The magnetization curve of the spin-(1, ½) Heisenberg zigzag ladder with unequal legs

Each cell n ∈ ℤ has spins aₙ and bₙ of lengths 1 and ½ (ħ = 1), and

H = H₀ − h Sᶻ_total, with H₀ = Σₙ [−aₙ·bₙ − bₙ·aₙ₊₁ + 0.5 aₙ·aₙ₊₁ + 0.75 bₙ·bₙ₊₁].

Bound M, the ground state's Sᶻ per cell, for h ≥ 0.

Bounds on energies, M and h are rounded outwards (lower ones down, upper ones up). Widths come from the printed bounds.

Let e(h) be the ground-state energy per cell. At h = 0.7, the translates of

K = −0.35 a₁·b₁ − 0.65 a₂·b₂ − 0.65 b₁·a₂ − 0.35 b₂·a₃ + 0.25 a₁·a₂ + 0.25 a₂·a₃ + 0.75 b₁·b₂ − 0.15 aᶻ₁ − 0.4 aᶻ₂ − 0.15 aᶻ₃ − 0.35 bᶻ₁ − 0.35 bᶻ₂

add up to H. The lowest sectors of K begin at −1.443 for total Sᶻ = 0 (26 states), −1.492 for 1 (22), −1.471 for 2 (13) and −1.484 for 3 (5). So e(0.7) ≥ −1.492.

Below, L ≤ e comes in the same way from clusters of up to nine spins, with optimized weights. These are separate certificates, which are not printed, and L(0.7) = −1.4373 improves on the bound from K. A matrix-product state with ⟨H₀⟩ ≤ ε and magnetization m (both rounded safely) gives e ≤ U = ε − hm, rounded up. Reversing all spins shows that M ≥ 0 for h > 0. A ground state at h is a trial state at h′, so (h′ − h)M ≤ U(h) − L(h′), and the best h′ on each side gives the last column. A cluster certificate proves M = 1.5 for h > 1.001.

h | ε | m | U | L | proved M
0 | −1.1252 | 0 | −1.1252 | −1.18 | within ±0.28
0.1 | −1.1212 | 0.0664 | −1.1278 | −1.184 | 0 to 0.37
0.2 | −1.1179 | 0.0882 | −1.1355 | −1.193 | 0 to 0.48
0.3 | −1.0664 | 0.2811 | −1.1507 | −1.21 | 0 to 0.64
0.4 | −0.9888 | 0.5 | −1.1888 | −1.237 | 0.02 to 0.77
0.5 | −0.9888 | 0.5 | −1.2388 | −1.278 | 0.15 to 1.00
0.6 | −0.647 | 1.1129 | −1.3147 | −1.341 | 0.38 to 1.21
0.7 | −0.6071 | 1.1744 | −1.4291 | −1.4373 | 0.88 to 1.27
0.8 | −0.5634 | 1.2326 | −1.5494 | −1.5563 | 1.12 to 1.32
0.9 | −0.503 | 1.3034 | −1.676 | −1.68251 | 1.19 to 1.37
1 | −0.31249 | 1.5 | −1.81249 | −1.81251 | 1.29 to 1.5
1.1 | −0.3125 | 1.5 | −1.9625 | −1.9625 | 1.5

The trial states stay at m ≈ 1/2 (1/3 of saturation) from h = 0.4 to 0.5, but with U − L up to 0.0482 there, M is held only loosely. The trial state at h = 0.4 has, averaged over n, ⟨aᶻₙ⟩ = 0.294, ⟨bᶻₙ⟩ = 0.206, ⟨aₙ·bₙ⟩ = 0.189, ⟨bₙ·aₙ₊₁⟩ = 0.131, ⟨aₙ·aₙ₊₁⟩ = −0.991 and ⟨bₙ·bₙ₊₁⟩ = −0.232.

At h = 0.5, the rows 0.2 and 0.7 give (−1.193 + 1.2388)/0.3 ≤ M ≤ (−1.2388 + 1.4373)/0.2. That interval depends on the cluster (a run of sites in the order a₁, b₁, a₂, …) as follows. The row a₁…a₃ beats the −1.492 of K on the same cluster, because K has simple weights in place of the optimal ones.

best of up to three clusters of each length, by the sum of both L | L(0.2) | L(0.7) | M(0.5) | width, as a part of saturation | time
a₁…b₂ | −1.563 | −1.574 | 0 to 1.5 | 100% | 0.05 s
a₁…a₃ | −1.328 | −1.486 | 0 to 1.24 | 83% | 0.1 s
a₁…b₃ | −1.242 | −1.469 | 0 to 1.16 | 77% | 0.4 s
a₁…a₄ | −1.217 | −1.445 | 0.07 to 1.04 | 65% | 0.7 s
a₁…b₄ | −1.202 | −1.444 | 0.12 to 1.03 | 61% | 2 s
first table (up to 9 spins) | −1.193 | −1.4373 | 0.15 to 1.00 | 57% | 2 s

The rounded table can't prove an exactly flat plateau, but it limits how wide one can be. A state of magnetization M has ⟨H₀⟩ ≥ L + hM for every row of the first table. To be a ground state it must lie at or below every trial energy, which is possible only between the fields listed here for chosen values of M.

M | ⟨H₀⟩ ≥ | lowest h | highest h
0 | −1.18 | 0 | (−0.9888 + 1.18)/0.5 ≤ 0.39
1/2 | −1.028 | (−1.028 + 1.1179)/(0.5 − 0.0882) ≥ 0.21 | (−0.647 + 1.028)/(1.1129 − 0.5) ≤ 0.63
1 | −0.7373 | (−0.7373 + 0.9888)/(1 − 0.5) ≥ 0.50 | (−0.6071 + 0.7373)/(1.1744 − 1) ≤ 0.75